Metropolis dynamics of an Ising chain with a three-spin coupling

Each site of an infinite chain has a spin + or −. A configuration's weight has a factor 3 for each triple of consecutive spins whose product is +, 1/2 for each pair of equal neighbours and 1/2 for each + spin. Each site flips at the rate min(1, new weight/old weight). Bound the generator's gap Δ in equilibrium.

All bounds are rounded outwards (lower ones down, upper ones up). The percentage width comes from the printed bounds, as does the percentage after “at least”, which is rounded down.

Minus the generator is H = Σhᵢ, where hᵢ flips site i (the dot), and is a projector times the sum g of its two rates:
context | + → − | − → + | g
++·++ | 8/27 | 1 | 35/27
++·+− −+·++ | 1 | 3/8 | 11/8
++·−+ +−·++ −+·−− −−·+− | 1 | 1/6 | 7/6
++·−− −−·++ | 2/3 | 1 | 5/3
+−·+− −+·−+ | 1 | 1/54 | 55/54
+−·−+ | 1 | 2/3 | 5/3
+−·−− −−·−+ | 1/6 | 1 | 7/6
−+·+− | 1 | 1/24 | 25/24
−−·−− | 1/54 | 1 | 55/54

Path coupling gives Δ ≥ κ if a one-site difference between two copies always heals faster, by κ, than it spreads. It spreads to a neighbour at the difference of that neighbour's two flip rates. The worst contexts, one for each net rate:
context | healing rate | spreading rates at offsets −2,−1,1,2 | net
++−−·−−+− | 55/54 | 5/6, 53/54, 53/54, 4/27 | −52/27
+++−·+−−− | 55/54 | 1/3, 5/6, 53/54, 5/6 | −53/27
++−−·+−−− | 7/6 | 5/6, 1/2, 53/54, 5/6 | −107/54
+−+−·+−−− | 55/54 | 5/6, 77/216, 53/54, 5/6 | −143/72
++−−·−−++ | 55/54 | 5/6, 53/54, 53/54, 5/6 | −47/18
So it fails.

On 2 free sites (in parentheses) between fixed ones, the slowest blocks of H are
++(++,+−,−+,−−)++: [[32,−16,−16,0], [−54,108,0,−54], [−54,0,108,−54], [0,−9,−9,18]]/54, characteristic polynomial x(x − 2)(81x² − 237x + 91), eigenvalues 0, (79 − √2965)/54, 2, (79 + √2965)/54
++(++,+−,−+,−−)+− (and 1 more with this spectrum): [[280,−216,−64,0], [−81,297,0,−216], [−216,0,432,−216], [0,−36,−4,40]]/216, characteristic polynomial x(11664x³ − 56646x² + 83206x − 35035), eigenvalues 0, 0.727, 1.70, 2.43
+−(++,+−,−+,−−)−+ (and 1 more with this spectrum): [[108,−54,−54,0], [−1,10,0,−9], [−1,0,10,−9], [0,−54,−54,108]]/54, eigenvalues 0, 5/27, 2, 59/27
+−(++,+−,−+,−−)−− (and 1 more with this spectrum): [[108,−54,−54,0], [−9,18,0,−9], [−1,0,2,−1], [0,−54,−54,108]]/54, characteristic polynomial x(x − 2)(81x² − 192x + 31), eigenvalues 0, (32 − √745)/27, 2, (32 + √745)/27

On 3 free sites, the slowest blocks of H are
+−(+++,++−,+−+,+−−,−++,−+−,−−+,−−−)−+: [[648,−216,−216,0,−216,0,0,0], [−36,468,0,−216,0,−216,0,0], [−9,0,441,−216,0,0,−216,0], [0,−36,−144,216,0,0,0,−36], [−36,0,0,0,468,−216,−216,0], [0,−4,0,0,−4,12,0,−4], [0,0,−144,0,−36,0,216,−36], [0,0,0,−216,0,−216,−216,648]]/216, eigenvalues 0, 0.132, (19 − √73)/12, 1.94, (19 + √73)/12, …
+−(+++,++−,+−+,+−−,−++,−+−,−−+,−−−)−− (and 1 more with this spectrum): [[576,−144,−216,0,−216,0,0,0], [−216,648,0,−216,0,−216,0,0], [−9,0,261,−36,0,0,−216,0], [0,−36,−216,288,0,0,0,−36], [−36,0,0,0,468,−216,−216,0], [0,−4,0,0,−36,44,0,−4], [0,0,−144,0,−36,0,184,−4], [0,0,0,−216,0,−216,−216,648]]/216, eigenvalues 0, 0.167, 1.08, 1.81, 1.95, …

The transfer matrix on ++, +−, −+, −− is [[3,4,0,0], [0,0,2,6], [1,12,0,0], [0,0,6,2]]/4. From 8x⁴ − 10x³ − 9x² − 40x + 32 = 0 its top eigenvalue is 2.335, with left vector (1, 8.574, 6.339, 7.009) and right (1, 1.585, 2.143, 1.752). Unrounded, these give P(+++) = 0.00794, P(++−) = 0.0168, P(+−+) = 0.0973, P(+−−) = 0.239, P(−++) = 0.0168, P(−+−) = 0.319, P(−−+) = 0.239, P(−−−) = 0.0650, which add up to 1 before rounding.

Upper bounds. A test function Σₓe^(ikx)uₓ gives Δ ≤ f/S, its Dirichlet form over its variance, per site. Below, [w] is 1 where the string w occurs and 0 elsewhere. For u = [+−−+] at k = 2π/3, f sums probability × rate × |change|² over one direction of each move that contributes: ++(−→+)−+ 0.00937 × 1/6 × 1; ++(−→+)−−+ 0.00201 × 1 × 1; −+(−→+)−+ 0.178 × 1/54 × 1; −+(−→+)−−+ 0.0381 × 1/6 × 1; +−(−→+)++ 0.00937 × 1/6 × 1; +−(−→+)+− 0.178 × 1/54 × 1; +−(−→+)−−+ 0.00860 × 1 × 1; +−−(−→+)++ 0.00201 × 1 × 1; +−−(−→+)+− 0.0381 × 1/6 × 1; +−−(−→+)−+ 0.00860 × 1 × 1; +−−(−→+)−−+ 0.00184 × 1 × 4; +−−(−→+)−−− 0.000502 × 1 × 1; −−−(−→+)−−+ 0.000502 × 1 × 1. S is the Fourier sum of the covariances at all distances, and both come from unrounded values. The best few distinct bounds from each length of string, with k the best multiple of π/2 or π/3 for each u:
u | mean | covariance at distance 0, 1, … | k | S | f | Δ ≤
spin | −0.279 | 0.922, −0.421, −0.0992 | 2π/3 | 2.49 | 0.360 | 0.145
[+−] | 0.336 | 0.223, −0.113, −0.0204 | 2π/3 | 0.6127 | 0.1055 | 0.173
[−−] | 0.304 | 0.211, −0.0272, −0.0782 | 2π/3 | 0.589 | 0.0826 | 0.141
[+−−] | 0.239 | 0.182, −0.0569, −0.0569 | 2π/3 | 0.558 | 0.104 | 0.187
[−+−] | 0.319 | 0.217, −0.102, −0.0140 | 2π/3 | 0.583 | 0.0815 | 0.140
[+−−+] | 0.187 | 0.152, −0.0351, −0.0351, 0.0643 | 2π/3 | 0.464 | 0.0520 | 0.113
Optimizing u on 3, 4, 5, 7, 9 sites (4, 8, 16, 64, 256 parameters, 0.7 s) gives Δ ≤ 0.0875, 0.0813, 0.0808, 0.0799, 0.0796 at k = 11π/16.

Lower bounds. Let εₘ be the least nonzero level of m consecutive terms with the worst fixed boundary. Terms more than 2 apart commute, so their products are ≥ 0, and ‖h‖ ≤ 5/3. Squaring the block and adding its translates, as Knabe did, then gives Δ ≥ (mεₘ − 2² × 5/3)/(m − 2), which no length below makes positive. More flexibly, a semidefinite program makes Σᵢⱼhᵢhⱼ/(m − |i − j|) − γΣhᵢ/m + Y⊗1 − 1⊗Y ≥ 0 on the block, where Y acts on the excited states of m − 1 terms, within each class of strings that they connect. Over all translates Y cancels and only distant products are missing, so H² ≥ γH and Δ ≥ γ.
m | largest matrix | εₘ ≥ | that boundary | unknowns in Y | γ | seconds
3 | 8 | 0.1317 | +−…−+ | 96 | 0.0212 | 0.07
4 | 16 | 0.1373 | +−…+− | 448 | 0.0526 | 0.2
5 | 32 | 0.1172 | +−…−− | 1920 | 0.0621 | 3
6 | 64 | 0.1004 | +−…−+ | 7936 | 0.0689 | 84
7 | 128 | 0.1027 | +−…+− | – | not run | 0.2
8 | 256 | 0.0974 | +−…−− | – | not run | 0.8

What mattered at m = 5. Each version of that inequality is limited by a worst block state (uncertified), whose products at distance 0, 1, … add up to about the best γ, in units of its energy. With Y = 0 it has 21, 25, 8, 25, 21% of its energy on successive terms, whereas Y forces equal shares.
version | % of its energy in the leading contexts | products by distance | γ
Y = 0 | −+·−−: 34, −−·+−: 34, −−·−−: 11, +−·+−: 5, the rest: 16 | 1.141, −1.127, −0.188, 0.006, 0.001 | none
no products beyond distance 2 | −−·−−: 18.8, +−·+−: 12.8, −+·−+: 12.8, −+·−−: 12.7, the rest: 42.9 | 1.1223, −0.9470, −0.1356 | 0.0396
full | −−·−−: 15, −+·−−: 14, −−·+−: 14, +−·−−: 13, the rest: 44 | 1.1314, −0.9390, −0.1465, 0.0143, 0.0020 | 0.0621

So 0.0689 ≤ Δ ≤ 0.0796, a width of 13% of the upper bound. The level ε₈ exceeds Δ by at least 22%.